Is Seidl's plan optimal for four electrons with a softened Coulomb repulsion?

On a continuous line, the unit cells from x = 0 to 11 have constant densities ρ = A 0.05, B 0.05, C 0.05, D 0.1, E 0.1, F 0.2, G 0.45, H 0.95, J 0.55, K 0.55, L 0.95. Pairs at distance d repel with w = 1/√(d² + 9). V is the least mean repulsion of any plan, a joint distribution of the 4 positions with density ρ.

Bounds on V are rounded outwards (lower ones down, upper ones up), and percentages come from the printed numbers. Numbers after “at least” are rounded down, and those after “within” up, as is the constant κ.

With ∫xρ = 32.05 and ∫x²ρ ≈ 276.633, the mean d² of a pair is at most (2/3)(276.633 − 1027.203/4) ≈ 13.22, which would need a fixed centre of mass. As w is falling and convex in d², V ≥ 1.272.

The running totals of ρ are 0.05, 0.1, 0.15, 0.25, 0.35, 0.55, 1, 1.95, 2.5, 3.05, 4. Seidl's plan puts particles where they reach t, t + 1, t + 2 and t + 3, for t uniform in (0, 1), moving linearly through
t | positions | repulsion, at the unrounded positions
0 | 0, 7, 8.09, 9.91 | 1.181
0.05 | 1, 7.05, 8.18, 10 | 1.217
0.1 | 2, 7.11, 8.27, 10.05 | 1.264
0.15 | 3, 7.16, 8.36, 10.11 | 1.323
0.25 | 4, 7.26, 8.55, 10.21 | 1.390
0.35 | 5, 7.37, 8.73, 10.32 | 1.470
0.5 | 5.75, 7.53, 9, 10.47 | 1.528
0.55 | 6, 7.58, 9.09, 10.53 | 1.547
0.95 | 6.89, 8, 9.82, 10.95 | 1.584
1 | 7, 8.09, 9.91, 11 | 1.590
Integrating over t gives V ≤ 1.47243. The plan would be optimal if w were convex in d, but w is concave below d ≈ 2.12. The tangent at d = 3.82 stays under w down to 0, and using it on that stretch makes w convex and gives V ≥ 1.42899. The two differ because neighbours come within 1.10.

A plan on cell centres becomes a continuous one, with the same distances, when all particles slide together across their cells. This one gives V ≤ 1.4752:
probability | cells | d | repulsion, rounded
0.05 | AHJL | 7, 8, 10, 1, 3, 2 | 0.1313 + 0.1170 + 0.0958 + 0.3162 + 0.2357 + 0.2774 = 1.1734
0.05 | BHJL | 6, 7, 9, 1, 3, 2 | 0.1491 + 0.1313 + 0.1054 + 0.3162 + 0.2357 + 0.2774 = 1.2151
0.05 | CHJL | 5, 6, 8, 1, 3, 2 | 0.1715 + 0.1491 + 0.1170 + 0.3162 + 0.2357 + 0.2774 = 1.2669
0.1 | DHJL | 4, 5, 7, 1, 3, 2 | 0.2000 + 0.1715 + 0.1313 + 0.3162 + 0.2357 + 0.2774 = 1.3321
0.1 | EHJL | 3, 4, 6, 1, 3, 2 | 0.2357 + 0.2000 + 0.1491 + 0.3162 + 0.2357 + 0.2774 = 1.4141
0.1 | FHJL | 2, 3, 5, 1, 3, 2 | 0.2774 + 0.2357 + 0.1715 + 0.3162 + 0.2357 + 0.2774 = 1.5139
0.05 | FHKK | 2, 4, 4, 2, 2, 0 | 0.2774 + 0.2000 + 0.2000 + 0.2774 + 0.2774 + 0.3333 = 1.5655
0.05 | FJJL | 3, 3, 5, 0, 2, 2 | 0.2357 + 0.2357 + 0.1715 + 0.3333 + 0.2774 + 0.2774 = 1.5310
0.45 | GHKL | 1, 3, 4, 2, 3, 1 | 0.3162 + 0.2357 + 0.2000 + 0.2774 + 0.2357 + 0.3162 = 1.5812

For a lower bound, take any plan and round each coordinate up or down at random, independently and without bias, to a mesh of spacing h. That adds a variance of h²/6 on average, so if w″ ≤ κ the repulsion rises by at most κh²/6 for each pair, or κh² in all. Here w″ peaks at d² = 13.5, and κ = 0.0075 suffices. Whatever the plan, each cell's weight goes equally to its ends, giving node occupations m. So for any potential u on the nodes, the rounded plan costs at least the mesh bound, Σmu + min(repulsion − Σu), minimized over all their configurations. For h = 1, with an optimal u rounded:
x = 0, 1, 2, 3, 4, 5, 6, 7, 8, 9, 10, 11: m = 0.025, 0.05, 0.05, 0.075, 0.1, 0.15, 0.325, 0.7, 0.75, 0.55, 0.75, 0.475; u = 0, 0.0401, 0.0884, 0.1489, 0.2248, 0.3174, 0.4187, 0.5091, 0.548, 0.5353, 0.4749, 0.3705
Rounded down, Σmu is 1.81770 and the minimum is −0.35869, with particles at 5, 8, 8 and 11.

Finer meshes, with upper bounds from sliding plans across cells of side h (the best of which stands for V in gap/V), give
h | nodes | mesh bound | κh², rounded up | V ≥ | V ≤ | gap/V | time
1 | 12 | 1.4590 | 0.0075 | 1.4515 | 1.4752 | 1.6% | 0.02 s
1/2 | 23 | 1.4654 | 0.0019 | 1.4635 | 1.4696 | 0.42% | 0.04 s
1/4 | 45 | 1.46682 | 0.00047 | 1.46635 | 1.46790 | 0.11% | 0.2 s
1/8 | 89 | 1.46723 | 0.00012 | 1.46711 | 1.46751 | 0.027% | 2 s

In the finest mesh plan, particles can coincide, and the centre of mass has variance 0.33, against 0.53 in Seidl's. A particle's mean distance to its nearest neighbour, by its cell, is (uncertified)
cell | A | B | C | D | E | F | G | H | J | K | L
Seidl's plan | 6.53 | 5.58 | 4.63 | 3.71 | 2.82 | 1.97 | 1.32 | 1.32 | 1.27 | 1.33 | 1.45
mesh plan | 6.78 | 5.81 | 4.94 | 4.33 | 3.38 | 2.31 | 0.82 | 0.90 | 0.77 | 0.86 | 1.54

The best of these bounds are 1.46711 ≤ V ≤ 1.46751, so Seidl's plan is too high by at least 0.33%. Changing the range in w = 1/√(d² + s), and taking the better of the mesh h = 1/8 and the bounds from Seidl's plan:
s | V ≥ | V ≤ | Seidl's plan | which is
1 | 2.36082 | 2.36172 | 2.36172 | within 0.039%, but not proved optimal
4 | 1.841657 | 1.842521 | 1.843009 | too high by at least 0.026%
25 | 1.02418 | 1.02434 | 1.02873 | too high by at least 0.42%
81 | 0.62532 | 0.62537 | 0.62752 | too high by at least 0.34%